The dipole moment μ_z of 4-hydroxybenzaldehyde from density matrices under an energy cap

4-Hydroxybenzaldehyde, C₇H₆O₂, has the SMILES O=Cc1ccc(O)cc1, whose order numbers its heavy atoms. It is held planar, with these (y, z) in Å: O1 (0.53, 3.41), C2 (−0.37, 2.59), C3 (−0.19, 1.13), C4 (−1.30, 0.27), C5 (−1.14, −1.11), C6 (0.15, −1.65), O7 (0.26, −3.00), C8 (1.27, −0.80), C9 (1.10, 0.57), H on O7 (1.20, −3.25). The other hydrogens lie on the outer bisectors, with C–H = 1.09 Å. Ĥ is the Coulomb Hamiltonian of 8 of its 10 valence π electrons (56 electrons in all are frozen) in 8 orbitals: π₂² π₃² π₄² π₅² of Hartree–Fock (RHF) in 6-31G, and the 4 virtual π combinations closest to the STO-3G space. Its rounded integrals define a finite-basis problem, not the continuum one. Energies are in mEh, with totals counted from E(RHF) = −418.118 Eh. The Fock levels are π₂ −549 (34% on O1), π₃ −484 (23% on O1), π₄ −366 (30% on C8), π₅ −333 (30% on C3), π₆ 146 (23% on C2), π₇ 212 (28% on C9), π₈ 289 (33% on C2) and π₉ 450 (22% on C3). Percentages are uncertified weights of orbitals on atoms and, below, of vectors in excitations i → a of the RHF determinant (only the largest are listed).

ψ is the lowest of 1764 ¹A′ states (in Cs), and A is the dipole moment μ_z, Σqz over all charges q, about the centre of nuclear charge (in D). Operators are projected on these states. Enclose ⟨A⟩ in ψ by semidefinite programs over the 1108 elements of the one- and two-electron density matrices, given the electron number N, the spin S and an upper bound U on the energy. Bounds are rounded outwards. Widths are taken from the printed bounds; other table entries, intermediate steps and diagnostics use unrounded values.

The one-electron matrix of A has the rounded eigenvalues −15.7, −11.8, −4.6, −1.9, −0.5, 4.8, 6.4, 10.4, and the frozen electrons add 10.7. Filling the unrounded ones from either end with 4 pairs gives A₋ = −58 ≤ A ≤ A₊ = 53. Shell by shell, RHF gives 10.673 (frozen electrons) − 2×8.724 (π₂) − 2×1.686 (π₃) + 2×2.043 (π₄) + 2×1.568 (π₅) ≈ −2.92. Every state has ⟨O†O⟩ ≥ 0 for O ~ aa (D), a†a† (Q) and a†a (G), and ⟨O†O + OO†⟩ ≥ 0 for aaa (T1). For O ~ a†a that keep its spin and spatial symmetry, the eigenstate ψ also obeys 28 Brillouin equations ⟨[Ĥ, O]⟩ = 0 (B) and, being the lowest, stability, ⟨[O†, [Ĥ, O]]⟩ ≥ 0 (St). So ⟨A⟩ lies between the extremes of A over all density matrices that pass these tests and have ⟨Ĥ⟩ ≤ U; no gap is needed. With U = −91.77, from full CI, verified dual solutions give these intervals, whose widths are in units of 0.767, the distance from RHF's −2.924 to the uncertified true −2.157:
conditions | largest block | seconds | energy ≥ | ⟨A⟩ | width
D and occupations ≤ 2 | 36 | 1.9 | −2031 | [−57, 42] | 130
DQ | 36 | 1.7 | −638 | [−18, 10] | 37
DQG | 64 | 4.1 | −105 | [−5.3, 0.4] | 7.4
DQG + B | 64 | 3.6 | −105 | [−3.7, −1.1] | 3.4
DQG + T1 | 168 | 9.3 | −95.1 | [−3.6, −0.8] | 3.7
DQG + T1 + B | 168 | 13 | −95.1 | [−2.8, −1.6] | 1.6

B removes 54% of the DQG width. It cannot raise the energy bound, since the relaxed set is closed under orbital rotations. T1 takes the distance from that bound to U from 13.23 to 3.33, for which a square-root law predicts a width of 5.7×√(3.33/13.23) ≈ 2.9; it is 2.8. Keeping occupations between 0 and 2, DQG + B gives [−4.9, −0.7] without D, [−4.8, −0.9] without Q and [−17, 9] without G.

On states of this N and S, with the squares O†O sorted by O's spin, the DQG certificates read, with rounded multipliers, A + 5.3 ⪰ 0.116(U − Ĥ) + squares, whose mean in ψ includes 44% from singlet G, 27% from triplet G and 13% from singlet D; and 0.4 − A ⪰ 0.0981(U − Ĥ) + squares, whose mean in ψ includes 48% from singlet G, 28% from triplet G and 11% from singlet D. DQG's extreme one-electron density matrices (uncertified) differ most in:
element | of A | at the minimum | in ψ | at the maximum
π₅–π₆ | 4.6 | −0.160 | 0.065 | 0.215
π₄–π₇ | 3.2 | −0.091 | −0.019 | 0.077
π₃–π₈ | 1 | −0.012 | 0.021 | 0.042
π₄–π₆ | 0.8 | −0.027 | 0.005 | 0.027
The minimum has |⟨[Ĥ, O]⟩| = 170 for the rotation of π₅ into π₆, and a violated doublet T1 condition, led by a(π₄) a(π₄) a(π₇). The maximum has |⟨[Ĥ, O]⟩| = 150 for the rotation of π₅ into π₆, and a violated doublet T1 condition, led by a(π₄) a(π₄) a(π₇).

Looser caps give these intervals, beside the extremes over genuine states under the same cap:
cap U | all ¹A′ states (uncertified) | DQG | DQG + B | DQG + B + St
none | – | [−58, 53] | [−57, 51] | [−31, 24]
0 (RHF) | [−11, 5] | [−12, 6] | [−7.8, 1.7] | [−7.8, 1.7]
−84.0 (CISD) | [−4.3, −0.2] | [−6.1, 1.0] | [−4.1, −0.8] | [−4.1, −0.8]
−91.77 (full CI) | [−2.21, −2.11] | [−5.3, 0.4] | [−3.7, −1.1] | [−3.7, −1.1]

Under the RHF and CISD caps, DQG + B gives a narrower interval than perfect knowledge of which density matrices belong to states would. With no cap, B and St leave 50% of DQG's interval, and B alone 97%. The RHF value, −2.92, is first excluded by DQG + T1 + B, and that proves that correlation in this space raises ⟨A⟩ by 0.1 to 1.4 D. ⟨A⟩ is negative, as DQG + B is the first to prove.